Quantum free energy of a sextic oscillator at T = 2

With ħ and Boltzmann's constant 1, H = p²/2 + V on the whole line, and V = 2x⁶. Bound F = −T ln Z, where Z = tr e^(−H/T).

Bounds are rounded outwards (lower ones down, upper ones up), and the gaps between them come from the printed numbers, unless stated otherwise.

Take a Gaussian state centred at 0 with variances 1/4 in x and 7/3 in p. By Wick, ⟨x⁶⟩ = 15/64, so ⟨H⟩ = 7/6 + 15/32 = 157/96. The variances' product is (n + ½)² = 7/12, and that Bose occupation n gives the entropy S = (n + 1)ln(n + 1) − n ln n ≈ 0.647357. Any state has ⟨H⟩ − TS ≥ F (Gibbs–Bogoliubov), so F ≤ 0.3408.

Oscillator states |n⟩ of frequency 3 have ⟨H⟩ = (5/27)n³ + (5/18)n² + (101/54)n + 8/9, whose lowest values are 0.889, 3.222, 7.222, 14.000, 24.667. By Peierls's inequality their Boltzmann factors sum to at most Z, so all those with n ≤ 39 together give F ≤ 0.2814.

From below, V = (54/25)x² − 108/125 + P with P = (2x² + 12/5)(x² − 3/5)² ≥ 0. Dropping P lowers every level, and leaves a harmonic well with floor −108/125 and ω² = 108/25. The floor plus T ln(2 sinh(ω/2T)), about −0.86400 + 0.16616, gives F ≥ −0.6979.

Golden–Thompson, tr e^(A+B) ≤ tr e^A e^B, puts F above its classical value: Z ≤ √(T/2π) ∫e^(−V/T). The first factor is 0.5642, and interval arithmetic puts the integral at most 1.85544, so F ≥ −0.0916. Keeping ω²x²/2 with the kinetic energy, for ω = 5/2, Mehler's kernel gives Z ≤ √(ω/(2π sinh(ω/T))) ∫exp((κx² − V)/T) with κ = ω²/2 − Tω tanh(ω/2T) ≈ 0.3520. The first factor is 0.49838, and with κ unrounded the integral is at most 1.96555, so F ≥ 0.0412.

Jensen's inequality for paths about their centroid (Feynman–Hibbs) smears V with variance 1/(12T) = 1/24 into 2x⁶ + (5/4)x⁴ + (5/32)x² + 5/2304. The same formula then bounds Z from below, with an integral of at least 1.6304, so F ≤ 0.1671. Binding paths to their centroid with frequency ω = 7/2 (Feynman–Kleinert) cuts the variance to v = (T/ω²)(u coth u − 1) ≈ 0.039684, where u = ω/2T, and adds T ln(sinh u/u) − ω²v/2 ≈ 0.00593. The potential is then about 2x⁶ + 1.191x⁴ + 0.1417x² + 0.007805. Unrounded, it gives an integral of at least 1.63589, so F ≤ 0.1604.

Another split, picked for its gap in a larger basis, is V = (27/2)x² − 27/2 + P with P = (2x² + 6)(x² − 3/2)². Now keep P, and let Π project on the harmonic well's lowest states. The levels of ΠHΠ bound F from above. Replacing P by the smaller PΠ(ΠPΠ)⁻¹ΠP (Bazley–Fox) bounds it from below, and changes only finitely many harmonic levels, so the rest sum exactly. Gaps are relative to the estimated mean energy above V's minimum, Δ ≈ 1.64.
states | F ≥ | F ≤ | gap/Δ | time
2 | −1.978 | 0.877 | 174% | <0.01 s
4 | 0.093 | 0.239 | 8.9% | <0.01 s
6 | 0.143 | 0.156 | 0.79% | <0.01 s
8 | 0.1466 | 0.1513 | 0.29% | <0.01 s
12 | 0.14756 | 0.14774 | 0.011% | <0.01 s
16 | 0.1475855 | 0.1475926 | 0.00043% | <0.01 s
24 | 0.1475869 | 0.1475871 | 1.2×10⁻⁵% | <0.01 s
With 8 states the first levels lie in [0.809, 0.811], [3.067, 3.070], [6.40, 6.46], [10.54, 10.63], [15.20, 15.70]. With the first split, 12 states would leave an unrounded gap of 0.62% of Δ. That split's harmonic bound beats the first row's lower bound.

These are the bounds on F over a range of temperatures, with each simple method's parameters chosen anew.
T | harmonic: F ≥ | classical: F ≥ | Mehler: F ≥ | 24 states | Gaussian: F ≤ | Peierls: F ≤ | Hibbs: F ≤ | Kleinert: F ≤
8 | −10.426 | −7.760 | −7.677 | [−7.602, −7.601] | −6.698 | −7.147 | −7.599 | −7.600
4 | −3.328 | −2.032 | −1.929 | [−1.836, −1.835] | −1.410 | −1.591 | −1.828 | −1.830
2 | −0.698 | −0.092 | 0.041 | [0.147, 0.148] | 0.341 | 0.282 | 0.168 | 0.161
1 | 0.171 | 0.416 | 0.585 | [0.706, 0.707] | 0.796 | 0.787 | 0.759 | 0.735
1/2 | 0.404 | 0.439 | 0.663 | [0.804, 0.805] | 0.862 | 0.862 | 0.969 | 0.848